Temple and Schur bounds for Mn₃ as a triangle

Site 1 is Mn³⁺ (s = 2); sites 2, 3 are Mn⁴⁺ (s = 3/2). H = Σ J Sᵢ·Sⱼ over 3 bonds (model values, cm⁻¹):
J = 44 on 1–3
J = 30 on 1–2
J = 16 on 2–3
Bound E(S), the lowest energy of total spin S, and find the ground state's spin.

Bounds are rounded outwards (lower ones down, upper ones up), and the terms of Schur's sum are rounded up. Errors and differences come from the printed numbers.

With S(…) summing spins, H is H₀ = 44 S₁·S₃ + 30 S(1,3)·S₂ plus V = −14 S₂·S₃. If S(1,3) has spin a, H₀ has Kambe's levels ε = 7 a(a+1) + 15 S(S+1) − 270.75. Also −14 S₂·S₃ ≥ −14×(3/2)×(3/2) = −31.5.

By Weyl, a sector's nth level is at least its nth ε − 31.5; ρ is this bound for n = 2. Its first Kambe state has ⟨H⟩ = η ≥ E, where each bond of V adds J × projection factors × the dot product of the groups it joins. V's squared elements w to other states follow from 6j symbols, and only nonzero ones are listed. Temple gives E ≥ η − Σw/(ρ − η) if η < ρ. The Schur complement gives E ≥ L if L < ρ and Σ w/(ε − 31.5 − L) ≤ η − L.

S = 1, 3 multiplets: a = 1/2 at ε = −235.5, 3/2 at −214.5, 5/2 at −179.5.
  η = −235.5 − 14×(−1)×(−5/4) = −253, and ρ = −246.
  To a = 3/2 at −214.5: w = 14²×5/2 = 490
  Temple: E ≥ −253 − 490/7 ≥ −323.00, worse than Weyl's −267.
  Schur: L = −271.92 works, as 490/25.92 ≤ 18.905 ≤ 18.92. Weyl's −267 is better.

S = 0, 1 multiplet: a = 3/2 at ε = −244.5.
  η = −244.5 − 14×(1/5)×(−15/4) = −234, which is E.

Diagonalization certifies −262.216 ≤ E(1) ≤ −262.215. Errors from that upper end, relative to η − E ≈ −253 + 262.215 = 9.215, with Schur and Ritz keeping the lowest Kambe states exactly:
  Weyl: ≥ −267 (52%)
  Temple: ≥ −323.00 (660%)
  1 state: ≥ −271.92 (105%), ≤ −253 (100%)
  2 states: ≥ −262.61 (4.3%), ≤ −261.89 (3.5%)
Second-order perturbation theory, −253 − 490/21 ≈ −276.33, is too low by 153% of η − E.

For other spins Weyl gives E(2) ≥ −207 from a = 1/2, E(3) ≥ −96 from a = 3/2, E(4) ≥ 59 from a = 5/2, and no less for the rest. So S = 1 is lowest, by between −234 + 262.215 = 28.215 and −234 + 262.216 = 28.216 cm⁻¹.